A local average in the two-species Widom–Rowlinson gas on the medial bow-tie lattice

The infinite medial bow-tie lattice has sites A to E in each cell (x,y). The bonds are A–B, A–C, A–D(0,−1), A–E(0,−1), B–C, B–C(−1,0), B–D, C–E, D–E, D–E(−1,0) and their translates, where a bare letter means cell 0. Each site is empty (0, with n = 0) or holds a particle a or b (n = 1). cᵢⱼ is 1 for two particles of different species and otherwise 0. The Boltzmann weight has a factor (1 − cᵢⱼ) for each bond and (1/4)^nᵢ for each site. Bound ⟨nᵢ⟩ on site D, averaged over the lattice's symmetries, in any periodic Gibbs state.

Bounds are rounded outwards (lower ones down, upper ones up), and the gaps between them come from the printed numbers.

Averaging over lattice symmetries and permuting the species keeps a state Gibbs. In a Gibbs state any finite set of free sites has Boltzmann probabilities given its boundary (the Dobrushin–Lanford–Ruelle equations), but the boundary's distribution is unknown. So any quantity's average lies between its least and greatest conditional mean, and terms that average to zero by symmetry may be added to it first. The tables give these conditional means, with one boundary state for each distinct row of means, and in each ⟨X⟩ is the wanted average. Boundary states that break an exclusion, or leave the free sites no allowed state, cannot occur and are left out.

Let site 0 = B be free, with the boundary 1 = A, 2 = C, 3 = C(−1,0), 4 = D. Take X = n₀, Y = (n₂ + n₃ + n₄)/3 and V = n₂. By symmetry ⟨X⟩ = ⟨Y⟩ and ⟨X⟩ = ⟨V⟩.
boundary | odds 0:a:b | X | Y | V | X − (3/7)(X − Y) + (1/7)(X − V) | X − (2/17)(X − V)
0000 | 4:1:1 | 1/3 | 0 | 0 | 0.238 | 5/17
000a | 4:1:0 | 1/5 | 1/3 | 0 | 0.286 | 0.176
00aa | 4:1:0 | 1/5 | 2/3 | 0 | 0.429 | 0.176
00ab | 1:0:0 | 0 | 2/3 | 0 | 0.286 | 0
0a00 | 4:1:0 | 1/5 | 1/3 | 1 | 1/7 | 5/17
0a0a | 4:1:0 | 1/5 | 2/3 | 1 | 0.286 | 5/17
0a0b | 1:0:0 | 0 | 2/3 | 1 | 1/7 | 0.118
0aaa | 4:1:0 | 1/5 | 1 | 1 | 0.429 | 5/17
0aab | 1:0:0 | 0 | 1 | 1 | 0.286 | 0.118
a000 | 4:1:0 | 1/5 | 0 | 0 | 1/7 | 0.176
a00b | 1:0:0 | 0 | 1/3 | 0 | 1/7 | 0
X − (3/7)(X − Y) + (1/7)(X − V) is least at 0a00, 0a0b and two other rows, so ⟨X⟩ ≥ 1/7. X − (2/17)(X − V) is greatest at 0000, 0a00 and two other rows, so ⟨X⟩ ≤ 5/17.

Let sites 0 = A and 1 = B be free, with the boundary 2 = C, 3 = D(0,−1), 4 = E(0,−1), 5 = C(−1,0), 6 = D. Take X = n₁, Y = (n₂ + n₃ + n₄ + n₅ + n₆)/5 and V = n₂. By symmetry ⟨X⟩ = ⟨Y⟩ and ⟨X⟩ = ⟨V⟩.
boundary | odds 00:0a:0b:a0:aa:b0:bb | X | Y | V | X − (8/19)(X − Y) | X − (1/10)(X − V)
00000 | 16:4:4:4:1:4:1 | 5/17 | 0 | 0 | 0.170 | 0.265
0000a | 16:4:0:4:1:4:0 | 5/29 | 1/5 | 0 | 0.184 | 0.155
000aa | 16:4:0:4:1:4:0 | 5/29 | 2/5 | 0 | 0.268 | 0.155
000ab | 4:0:0:1:0:1:0 | 0 | 2/5 | 0 | 16/95 | 0
00a00 | 16:4:4:4:1:0:0 | 9/29 | 1/5 | 0 | 0.264 | 0.279
00a0a | 16:4:0:4:1:0:0 | 1/5 | 2/5 | 0 | 0.284 | 0.180
00a0b | 4:0:1:1:0:0:0 | 1/6 | 2/5 | 0 | 0.265 | 0.150
00aaa | 16:4:0:4:1:0:0 | 1/5 | 3/5 | 0 | 0.368 | 0.180
00aab | 4:0:0:1:0:0:0 | 0 | 3/5 | 0 | 0.253 | 0
00abb | 4:0:1:1:0:0:0 | 1/6 | 3/5 | 0 | 0.349 | 0.150
0aa00 | 16:4:4:4:1:0:0 | 9/29 | 2/5 | 0 | 0.348 | 0.279
0aaaa | 16:4:0:4:1:0:0 | 1/5 | 4/5 | 0 | 0.453 | 0.180
0aaab | 4:0:0:1:0:0:0 | 0 | 4/5 | 0 | 0.337 | 0
0aabb | 4:0:1:1:0:0:0 | 1/6 | 4/5 | 0 | 0.433 | 0.150
a0000 | 16:4:0:4:1:0:0 | 1/5 | 1/5 | 1 | 0.200 | 7/25
a000a | 16:4:0:4:1:0:0 | 1/5 | 2/5 | 1 | 0.284 | 7/25
a000b | 4:0:0:1:0:0:0 | 0 | 2/5 | 1 | 16/95 | 0.100
a00aa | 16:4:0:4:1:0:0 | 1/5 | 3/5 | 1 | 0.368 | 7/25
a00ab | 4:0:0:1:0:0:0 | 0 | 3/5 | 1 | 0.253 | 0.100
a0aaa | 16:4:0:4:1:0:0 | 1/5 | 4/5 | 1 | 0.453 | 7/25
a0aab | 4:0:0:1:0:0:0 | 0 | 4/5 | 1 | 0.337 | 0.100
aaaaa | 16:4:0:4:1:0:0 | 1/5 | 1 | 1 | 0.537 | 7/25
aaaab | 4:0:0:1:0:0:0 | 0 | 1 | 1 | 0.421 | 0.100
X − (8/19)(X − Y) is least at 000ab and a000b, so ⟨X⟩ ≥ 16/95. X − (1/10)(X − V) is greatest at a0000, a000a and three other rows, so ⟨X⟩ ≤ 7/25.

Let sites 0 = C(−1,0) and 1 = B be free, with the boundary 2 = A(−1,0), 3 = B(−1,0), 4 = E(−1,0), 5 = A, 6 = C, 7 = D. Take X = (n₀ + n₁)/2, Y = (n₄ + n₇)/2, V = n₀n₁ and W = n₄n₇. By symmetry ⟨X⟩ = ⟨Y⟩ and ⟨V⟩ = ⟨W⟩.
boundary | odds 00:0a:0b:a0:aa:b0:bb | X | Y | V | W | X − (2/17)(X − Y) − (1/30)(V − W) | X − (2/21)(X − Y) + (1/69)(V − W)
000000 | 16:4:4:4:1:4:1 | 5/17 | 0 | 1/17 | 0 | 0.258 | 2192/8211
00000a | 16:4:0:4:1:4:0 | 7/29 | 1/2 | 1/29 | 0 | 0.271 | 0.2665
0000a0 | 16:4:0:4:1:4:0 | 7/29 | 0 | 1/29 | 0 | 0.212 | 0.219
0000ab | 4:0:0:1:0:1:0 | 1/6 | 1/2 | 0 | 0 | 0.206 | 0.198
00a00a | 16:4:0:4:1:0:0 | 1/5 | 1 | 1/25 | 1 | 0.326 | 0.262
00a0a0 | 16:4:0:4:1:0:0 | 1/5 | 1/2 | 1/25 | 0 | 0.234 | 0.229
00a0ba | 4:0:0:1:0:0:0 | 1/10 | 1 | 0 | 1 | 0.239 | 0.171
0a00a0 | 16:4:0:4:1:0:0 | 1/5 | 0 | 1/25 | 0 | 0.175 | 0.182
0a00ab | 4:0:0:1:0:0:0 | 1/10 | 1/2 | 0 | 0 | 5/34 | 0.138
0a00b0 | 4:0:1:1:0:0:0 | 1/6 | 0 | 0 | 0 | 5/34 | 0.151
0ab0ab | 1:0:0:0:0:0:0 | 0 | 1 | 0 | 1 | 0.151 | 0.081
X − (2/17)(X − Y) − (1/30)(V − W) is least at 0a00ab and 0a00b0, so ⟨X⟩ ≥ 5/34. X − (2/21)(X − Y) + (1/69)(V − W) is greatest at 000000, so ⟨X⟩ ≤ 2192/8211.

Using every such identity gives a linear program for the boundary states' probabilities. Each row below adds one set of free sites, which replaces any that it contains. Gaps are relative to |⟨nᵢ⟩|, which is 0.228 at the last row's midpoint.
region added | unknowns | ⟨nᵢ⟩ ≥ | ⟨nᵢ⟩ ≤ | gap | time
each single site | 43 | 0.199 | 0.277 | 34% | 0.02 s
B, C | 66 | 0.205 | 0.261 | 25% | 0.01 s
A, B | 150 | 0.213 | 0.252 | 17% | 0.04 s
C(−1,0), B | 243 | 0.214 | 0.240 | 11% | 0.07 s
B, C, D | 409 | 0.222 | 0.235 | 5.7% | 0.3 s
A, B, C | 432 | 0.223 | 0.235 | 5.3% | 0.3 s
B, C, D, E | 284 | 0.223 | 0.235 | 5.3% | 0.1 s
B, C, D, E, B(1,0) | 780 | 0.2254 | 0.2314 | 2.6% | 2 s

In row 7, the range is [0.000, 0.267] from one region and its own symmetries alone, [0.211, 0.250] with identities between single sites and [0.222, 0.236] with those between pairs. The largest shifts, in total variation, that each neighbour alone can cause in a site's distribution sum to as much as 4×1/5 = 0.800, so Dobrushin's criterion proves the Gibbs state unique. With the weight (1/4)^(nᵢ) changed to w^(nᵢ), row 7 gives [0.129, 0.132] at w = 1/10, [0.178, 0.184] at w = 1/6, [0.278, 0.305] at w = 2/5 and [0.326, 0.377] at w = 3/5.